A one-dimensional cluster A₂B₂ with contact forces

The real line holds two bosons A of mass 5 and two bosons B of mass 1. H = Σpᵢ²/2mᵢ + Σgᵢⱼδ(xᵢ − xⱼ) over six pairs (ħ = 1), where g(AA) = −4, g(AB) = −3 and g(BB) = 0. Is A₂B₂ stable, and where is the bottom E of its spectrum?

Decimal bounds, including those on the margin of stability, are rounded outwards (lower ones down, upper ones up). Percentages come from the printed bounds.

A pair of reduced mass μ has the cusp exp(−κ|x|), with κ = −μg: κ(AA) = 4 × 5/2 = 10, κ(AB) = 3 × 5/6 = 5/2 and κ(BB) = 0 × 1/2 = 0. So A₂ is bound at −½ × 10 × 4 = −20 and AB is bound at −½ × 5/2 × 3 = −15/4.

Hall–Post: the internal kinetic energy is the sum of the pairs' relative ones with weights (mᵢ + mⱼ)/12, and each weight divides that pair's energy. That gives E ≥ −20/(5/6) − 4 × (15/4)/(1/2) = −54.

Barta: E is at least the least Hψ/ψ of any positive ψ. The product ψ of the six cusps cancels every δ, and decays in each gap at the rate a = Σκ of the pairs spanning it. With vᵢ = −∂ᵢ ln ψ/mᵢ, the four orderings up to reflection have
ordering | a | v | Hψ/ψ = −Σ½mv² | probability
AABB | 15, 10, 5 | −3, 1, 5, 5 | −45/2 − 5/2 − 25/2 − 25/2 = −50 | 9/25
ABAB | 15, 15, 5 | −3, 0, 2, 5 | −45/2 − 10 − 25/2 = −45 | 6/25
ABBA | 15, 15, 15 | −3, 0, 0, 3 | −45/2 − 45/2 = −45 | 1/25
BAAB | 5, 15, 5 | −5, −2, 2, 5 | −25/2 − 10 − 10 − 25/2 = −45 | 9/25
The least value, in AABB, proves E ≥ −50. The probabilities go as 1/Πa, halved for ABBA and BAAB with no separate mirror image, and averaging gives E ≤ −234/5 = −46.8000.

The v need not be a gradient. Squaring ∂ᵢ + mᵢvᵢ proves E ≥ −max Σ½mv² whenever the separation speeds of two neighbours, before and after their exchange, add up to at least −2g: 8 for AA, 6 for AB and 0 for BB. The optimum rounds to this, with v reversed and negated in mirror images.
ordering | v | Σ½mv²
AABB | −2.95, 1.05, 4.73, 4.73 | 46.8854
ABAB | −3.05, −0.23, 2.09, 5.03 | 46.8534
ABBA | −3.06, 0, 0, 3.06 | 46.818
BAAB | −5.18, −2, 2, 5.18 | 46.8324
In AABB, for instance, AA has 2 × 4 = 8, AB has 3.68 + 2.32 = 6 with ABAB and BB has 2 × 0 = 0. Hence E ≥ −46.8854.

For an upper bound, let the rate in a gap depend freely on the two groups that it separates: a = 15 for A–AB₂, 5 for B–A₂B, 9.8 for A₂–B₂ and 15.2 for AB–AB.
ordering | probability, rounded to sum to 1 | v | Σ½mv² | contacts Σga
AABB | 0.3677 | −3, 1.04, 4.8, 5 | 49.22 | −60 − 29.4 = −89.4
ABAB | 0.2371 | −3, −0.2, 2.04, 5 | 45.42 | −45 − 45.6 − 15 = −105.6
ABBA | 0.0395 | −3, −0.2, 0.2, 3 | 45.04 | −45 − 45 = −90
BAAB | 0.3557 | −5, −2.04, 2.04, 5 | 45.81 | −15 − 60.8 − 15 = −90.8
The unrounded entries give E ≤ −46.8197, and sums of 3, 8 and 24 such functions, with identical particles told apart and then symmetrized, give −46.8285, −46.8338 and −46.8363 (1.0 s).

Against E ≤ −46.8363, relative gaps are 15% for Hall–Post, 6.8% for Barta and 0.044% for the unrounded v, whose bound is −46.8571 (10 ms). Uncertified, the optimum's multipliers (and the trial state) give probability 0.383 (0.375) to AABB, 0.344 (0.349) to BAAB and 0.234 (0.237) to ABAB, the trial state's three likeliest orderings, while ⟨δ⟩ is 10.87 (10.88) for AA, 4.19 (4.18) for AB and 2.40 (2.43) for BB.

The same bound on the fragments gives thresholds of at least −33.3416 for B + A₂B, −20 for A₂ + B₂, at least −7.5529 for A + AB₂ and −15/2 for AB + AB. So A₂B₂ is stable, by at least 13.4947, or about 29% of |E|.